Lowest level of an undecomino with repulsive, free and hard walls

· A · · ·
· B C D E
F G H I ·
· J K · ·

In the union of these 11 unit squares, a particle has the energy ∫|∇ψ|² + ∮αψ², so that ∂ψ/∂n + αψ = 0 on the boundary. Here α = ∞ (hard, ψ = 0) along the left of J; α = 0 (free, or Neumann) along the left of AB and the right of K; and α = 2 on every other wall. Bound the lowest eigenvalue λ, in the continuum. Where is the coarse lower bound's slack?

Bounds are rounded outwards (lower ones down, upper ones up). Gaps come from the printed bounds.

Along a straight run of squares, the energy per unit probability is at least the lowest level of an interval with the same length and end coefficients.

direction | runs | length | α at the ends | level ≥
along x | A | 1 | 0, 2 | 1.159
along x | BCDE | 4 | 0, 2 | 0.122
along x | FGHI | 4 | 2, 2 | 0.399
along x | JK | 2 | 0, ∞ | 0.616
along y | ABGJ | 4 | 2, 2 | 0.399
along y | CHK | 3 | 2, 2 | 0.631
along y | DI | 2 | 2, 2 | 1.159
along y | E, F | 1 | 2, 2 | 2.960

No square's two runs are cheaper than B's, so slicing gives λ ≥ 0.521.

From above, try a piecewise bilinear ψ with these corner values:

 ·  7  3  ·  ·  ·
 · 18 11  7  4  1
−1 11 20 17  6  0
 2  0 16 13  3  ·
 ·  0  5  7  ·  ·

Summed over A to K, ∫|∇ψ|² = (732 + 268 + 616 + 574 + 132 + 442 + 1324 + 150 + 736 + 964 + 460)/6 = 3199/3 and ∫ψ² = (3786 + 8170 + 7114 + 2872 + 336 + 496 + 5620 + 9876 + 3790 + 1444 + 4006)/36 = 23755/18. The integral of ψ² is 1172/3 where α = 2. So λ ≤ 33258/23755 ≤ 1.401.

Hersch's method gives each shared edge its own number p, and adds p∫ψ² over that edge to the energy on one side and −p∫ψ² on the other, which changes nothing in total. Each square then separates into intervals with these Robin coefficients at their ends (α at walls), and λ is at least the lowest square's level. The table gives each interval's two coefficients and its ground state, with rounded constants and coordinates measured within the square, and adds up the exact levels, each rounded down.

square | x ends: ground state | y ends: ground state | level ≥
A | (0, 2): cos(1.08x) | (−0.69, 2): sinh(0.221(1−y) + 0.11) | 1.159 − 0.049 = 1.110
B | (0, 0.28): cos(0.506x) | (0.26, 0.69): cos(0.919y − 0.28) | 0.255 + 0.845 = 1.100
C | (−0.28, 0.49): sin(0.261(1−x) + 0.49) | (−0.09, 2): sin(1.01(1−y) + 0.47) | 0.068 + 1.026 = 1.094
D | (−0.49, 1.39): sin(0.410(1−x) + 0.29) | (−0.15, 2): sin(0.967(1−y) + 0.45) | 0.167 + 0.934 = 1.101
E | (−1.39, 2): sinh(1.35(1−x) + 0.82) | (2, 2): cos(1.72y − 0.86) | −1.836 + 2.960 = 1.124
F | (2, −1.39): sinh(1.35x + 0.82) | (2, 2): cos(1.72y − 0.86) | −1.836 + 2.960 = 1.124
G | (1.39, −0.12): sin(0.873x + 0.56) | (0.9, −0.26): sin(0.577y + 0.57) | 0.762 + 0.333 = 1.095
H | (0.12, 0.79): cos(0.872x − 0.14) | (0.26, 0.09): cos(0.578y − 0.42) | 0.761 + 0.333 = 1.094
I | (−0.79, 2): sinh(0.515(1−x) + 0.26) | (2, 0.15): sin(1.17y + 0.53) | −0.265 + 1.367 = 1.102
J | (∞, −0.39): sin(1.27x) | (2, −0.9): sinh(0.719y + 0.38) | 1.622 − 0.517 = 1.105
K | (0.39, 0): cos(0.587(1−x)) | (2, −0.26): sin(0.870y + 0.41) | 0.344 + 0.757 = 1.101

Hence λ ≥ 1.094, set by C and H. Subdividing tightens this. Each row below uses the optimal p on its grid for the lower bound, and Rayleigh–Ritz with piecewise biquadratic functions for the upper one. Graded parts grow as 1:3:5:… from both ends.

parts per side | numbers p | functions | lower | upper | gap/upper | time
1 | 13 | 60 | 1.099 | 1.217 | 9.7% | 9 ms
2 equal | 70 | 208 | 1.137 | 1.200 | 5.3% | 20 ms
4 graded | 316 | 768 | 1.164 | 1.188 | 2.0% | 40 ms
8 graded | 1336 | 2944 | 1.1755 | 1.1842 | 0.73% | 0.1 s
16 graded | 5488 | 11520 | 1.1798 | 1.1831 | 0.28% | 0.7 s

With undivided squares, the best p makes all 11 levels equal, and their Lagrange multipliers act as probabilities. On the best trial state the 11 inequalities have a total slack of 1.1831 − 1.099 ≈ 0.084. The shares, uncertified, are:

square | multiplier | trial probability | slack
B | 21.0% | 19.8% | 23.3%
H | 18.9% | 19.3% | 5.7%
C | 12.8% | 14.1% | 3.1%
G | 14.8% | 14.0% | 24.5%
K | 9.8% | 8.9% | 5.2%
A | 7.0% | 6.7% | 3.6%
I | 5.4% | 6.3% | 6.8%
D | 4.6% | 5.3% | 1.1%
J | 3.2% | 3.3% | 8.0%
F | 2.0% | 1.7% | 17.6%
E | 0.5% | 0.6% | 1.1%